Gap of a frustration-free condensate with 4 modes

N bosons with annihilators a, b, c, d have the Hamiltonian H/N, where H = 2B₁†B₁ + B₂†B₂ + B₃†B₃ + 2B₄†B₄ + B₅†B₅ + 2B₆†B₆ and
B₁ = a² − 2ab
B₂ = a² − 4b²
B₃ = ab − 2b²
B₄ = ad − 2bd
B₅ = bc − bd
B₆ = c² − cd
Bound the least nonzero level Δ as N → ∞.

All bounds are rounded outwards (lower ones down, upper ones up). The percentage width comes from the printed bounds.

H is a sum of positive terms hᵢⱼ, one for each pair of particles. On monomials in the creation operators it acts by differentiation, and is an integer matrix. It conserves n(c) + n(d). Two particles: H = [[6,−4,−8], [−8,9,−4], [−8,−2,40]] on a²,ab,b²; H = [[2,0,−4], [0,1,−1], [−4,−1,9]] on ad,bc,bd; H = [[4,−2], [−4,2]] on c²,cd; and H = 0 on any other pair. So a pair term has norm at most 41.862.

Upper bounds. A condensate φ on which every B vanishes has zero energy. Move one boson to an eigenvector of the weighted sum of ∇B∇Bᵀ/|φ|². That state is an eigenstate of H/N up to an error of order 1/√N, so each nonzero eigenvalue x is at least Δ. A search for condensates with low x gave these examples. By amplitudes a:b:c:d,
0:0:0:1 has [[2,−4,0,0], [−4,9,0,0], [0,0,2,0], [0,0,0,0]], x(x − 2)(x² − 11x + 2) = 0, so Δ ≤ (11 − √113)/2 ≤ 0.1850.
2:1:0:0 has [[25,−50,0,0], [−50,100,0,0], [0,0,1,−1], [0,0,−1,1]]/5, x²(5x − 2)(x − 25) = 0, so Δ ≤ 2/5.
0:0:1:1 has [[1,−2,0,0], [−2,4,0,0], [0,0,1,−1], [0,0,−1,1]], x²(x − 2)(x − 5) = 0, so Δ ≤ 2.
12:6:1:1 has [[451,−902,0,0], [−902,1804,0,0], [0,0,19,−19], [0,0,−19,19]]/91, x²(91x − 38)(91x − 2255) = 0, so Δ ≤ 38/91.
2:1:1:1 has [[27,−54,0,0], [−54,108,0,0], [0,0,3,−3], [0,0,−3,3]]/7, x²(7x − 6)(7x − 135) = 0, so Δ ≤ 6/7.
2:1:2:2 has [[33,−66,0,0], [−66,132,0,0], [0,0,9,−9], [0,0,−9,9]]/13, x²(13x − 18)(13x − 165) = 0, so Δ ≤ 18/13.

Lower bounds. H² sums products of pair terms that coincide (≥ 0), share one particle (T) or are disjoint (R ≥ 0). If T + tR ≥ κH for n particles and some fixed t, averaging over the n-subsets of N particles gives T + tR(n − 3)/(N − 3) ≥ κH(N − 2)/(n − 2). For large N the left side is at most H², so Δ ≥ κ/(n − 2). For n = 3, κ is the least generalized eigenvalue away from the zero mode. On the classes of connected states on which H acts:
a³,a²b,ab²,b³: H = [[18,−8,−8,0], [−24,24,−12,−24], [−24,−12,58,−12], [0,−8,−4,120]], T = [[312,−152,−160,288], [−456,730,−476,−2256], [−480,−476,1834,−1452], [288,−752,−484,9624]], 8κ³ − 1045κ² + 36625κ − 357500 = 0, κ = 16.71
a²c,a²d,abc,abd,b²c,b²d: H = [[6,0,−4,0,−8,0], [0,10,0,−8,0,−8], [−8,0,10,−1,−4,0], [0,−16,−1,20,0,−12], [−8,0,−2,0,42,−2], [0,−8,0,−6,−2,58]], T = [[0,0,−4,4,−16,16], [0,120,4,−104,16,−96], [−8,8,18,−20,−12,20], [8,−208,−20,362,20,−588], [−16,16,−6,10,164,−180], [16,−96,10,−294,−180,1636]], κ = −4.349
ac²,acd,ad²,bc²,bcd,bd²: H = [[4,−2,0,0,0,0], [−4,4,0,0,−4,0], [0,0,4,0,0,−8], [0,0,0,6,−3,0], [0,−4,0,−6,12,−2], [0,0,−8,0,−1,18]], T = [[0,−4,0,0,8,0], [−8,8,0,16,−20,8], [0,0,40,0,4,−88], [0,8,0,26,−32,6], [16,−20,8,−64,68,−40], [0,4,−88,6,−20,194]], 3κ⁵ − 46κ⁴ + 72κ³ + 848κ² − 704κ − 256 = 0, κ = −3.650
c³,c²d,cd²: H = [[12,−4,0], [−12,8,−4], [0,−4,4]], T = [[120,−56,16], [−168,80,−24], [48,−24,8]], κ² − 12κ + 4 = 0, κ = 6 − 4√2
That proves nothing.
For n = 4, t = 1, κ is the least generalized eigenvalue away from the zero mode. On the classes of connected states on which H acts:
a⁴,a³b,a²b²,ab³,b⁴: H = [[36,−12,−8,0,0], [−48,45,−20,−24,0], [−48,−30,82,−24,−48], [0,−24,−16,147,−24], [0,0,−8,−6,240]], T + R = [[1464,−600,−352,480,384], [−2400,3018,−1464,−3072,1536], [−2112,−2196,6188,−3960,−12768], [1920,−3072,−2640,17334,−7728], [384,384,−2128,−1932,48096]], κ = 37.74
the 8 states connected to a³c: κ = −1.877
the 9 states connected to a²c²: κ = −2.049
the 8 states connected to ac³: 25κ⁷ − 1815κ⁶ + 48778κ⁵ − 581520κ⁴ + 2722576κ³ − 1199360κ² − 7640832κ + 4667904 = 0, κ = −1.537
c⁴,c³d,c²d²,cd³: H = [[24,−6,0,0], [−24,18,−8,0], [0,−12,12,−6], [0,0,−4,6]], T + R = [[576,−216,48,0], [−864,456,−192,48], [288,−288,192,−72], [0,48,−48,24]], (κ − 12)(κ² − 30κ + 24) = 0, κ = 15 − √201
That proves nothing.

Lower bounds on Δ as n grows. Knabe's version uses only the n-particle gap ε and the pair term's norm, and the other columns are κ/(n − 2):
n | largest matrix | gap ε of H ≥ | Knabe (ε − 41.862)/(n − 2) | t = 0 | t = 1 | t = 100 | seconds
3 | 6 | 0.4521 | none | fails (≈ −4.3) | fails (≈ −4.3) | fails (≈ −4.3) | 0.03
4 | 9 | 0.6058 | none | fails (≈ −1.1) | fails (≈ −1.0) | fails (≈ −0.59) | 0.03
5 | 12 | 0.7608 | none | fails (≈ −0.53) | fails (≈ −0.41) | fails (≈ −0.11) | 0.04
7 | 20 | 1.096 | none | fails (≈ −0.24) | fails (≈ −0.065) | 0.119 | 0.06
10 | 36 | 1.635 | none | fails (≈ −0.097) | 0.0436 | 0.172 | 0.2
15 | 72 | 2.559 | none | fails (≈ −0.0060) | 0.104 | 0.1813 | 0.3
25 | 182 | 4.41 | none | 0.0645 | 0.141 | 0.1831 | 3

So 0.1831 ≤ Δ ≤ 0.1850, a width of 1.0% of the upper bound. A worst state (uncertified) at n = 25, t = 100 has mean composition 3:1:≈0:96%, against 0:0:0:100% for the best condensate above.